An electron in a layer with an electric field and Robin walls: Temple and Lehmann bounds

In effective atomic units, H = −½ d²/dz² + 10z acts in the 1D continuum region 0 < z < 1, with ∂ψ/∂z = 2ψ at z = 0 and ∂ψ/∂z = 0 at z = 1. The electric force is 10, towards the left wall. Enclose E, the lowest level.

Bounds, including intermediate ones, are rounded outwards (lower ones down, upper ones up). Gaps and percentages come from the printed numbers.

If E < ρ ≤ E₂, the second level, then (H − E)(H − ρ) ≥ 0. That gives Temple's E ≥ ⟨H⟩ − variance/(ρ − ⟨H⟩) whenever ⟨H⟩ < ρ. Since 10z ≥ 0, and the second level without it is at least 6.637, E₂ ≥ 6.637. For a higher floor, a polynomial with one node whose local energy Hψ/ψ is proved to exceed 12.04 shows that E₂ does too. Rounding down, take ρ = 12.

Put z = x and write ψ = f(x). On 0 < x < 1,
  Hf = [−f″ + 20x f]/2.
The measure is dx, and f needs f′(0) = 2f(0) and f′(1) = 0. The first three basis functions are
  f₁ = 1 + 2x − x²,  Hf₁ = 1 + 10x + 20x² − 10x³
  f₂ = 3x² − 2x³,  Hf₂ = −3 + 6x + 30x³ − 20x⁴
  f₃ = 4x³ − 3x⁴,  Hf₃ = −12x + 18x² + 40x⁴ − 30x⁵
i, j | ⟨fᵢ, fⱼ⟩ | ⟨fᵢ, Hfⱼ⟩ | ⟨Hfᵢ, Hfⱼ⟩
1, 1 | 43/15 | 56/3 | 982/7
1, 2 | 14/15 | 151/21 | 197/3
2, 2 | 13/35 | 121/35 | 2332/63
1, 3 | 16/21 | 2603/420 | 423/7
2, 3 | 9/28 | 1327/420 | 2266/63
3, 3 | 2/7 | 317/105 | 131557/3465

Alone, f₁ has ⟨H⟩ = 280/43 ≈ 6.51 and variance 6.536. Subtracting 6.536/5.49 ≈ 1.19 gives E ≥ 5.32.
The 2×2 secular equation 2135ε² − 37723ε + 141455 = 0 has roots 5.4006 and 12.269 (rounded up), so E ≤ 5.4006. Lehmann's vector, which maximizes the Temple bound, is near
  f = f₁ − f₂ = 1 + 2x − 4x² + 2x³,
  Hf = 4 + 4x + 20x² − 40x³ + 20x⁴,
with ⟨H⟩ = 271/48 ≈ 5.646 and variance 1.643. Subtracting 1.643/6.354 ≈ 0.259 gives E ≥ 5.387.
The 3×3 secular equation ε³ − 44.5136ε² + 537.368ε − 1759.86 ≈ 0 has roots 5.3905, 12.067 and 27.057 (rounded up), so E ≤ 5.3905. Lehmann's vector is near
  f = 15f₁ − 18f₂ + f₃ = 15 + 30x − 69x² + 40x³ − 3x⁴,
  Hf = 69 + 30x + 318x² − 690x³ + 400x⁴ − 30x⁵,
with ⟨H⟩ = 317617/57312 ≈ 5.5419 and variance 0.9948. Subtracting 0.9948/6.458 ≈ 0.1540 gives E ≥ 5.387.

More polynomials close the gap, which is given relative to Δ = E₂ − E ≈ 6.66:
functions | Ritz upper | Temple with Ritz's vector | Lehmann lower | gap/Δ | seconds
1 | 6.6 | 5.3 | 5.3 | 0.20 | 0.001
2 | 5.401 | 5.362 | 5.387 | 0.0021 | 0.003
3 | 5.3905 | 5.3813 | 5.3878 | 4.1e-4 | 0.004
4 | 5.3899 | 5.3857 | 5.3879 | 3.0e-4 | 0.005
6 | 5.3895922 | 5.3895899 | 5.3895903 | 2.9e-7 | 0.008
8 | 5.3895921523 | 5.3895921492 | 5.3895921500 | 3.5e-10 | 0.01

The lower bound that each floor gives, with three functions:
floor | ρ | Lehmann
potential's minimum | 6.637 | 5.34459
local energy | 12.04 | 5.38910
At ρ = 12, raising the lower bound from 5.3878 to 5.3895921500 closes 66% of the 3-function gap.

Local-energy bounds on the same level as the outer wall moves:
outer wall's z | lower | upper
0.7 | 4.7062 | 4.7063
0.9 | 5.2111 | 5.2112
1 | 5.3895 | 5.3896
1.3 | 5.6205 | 5.6206
Enlarging the cavity from 0.7 to 0.9 raises the level, which couldn't happen with ψ = 0 on that wall.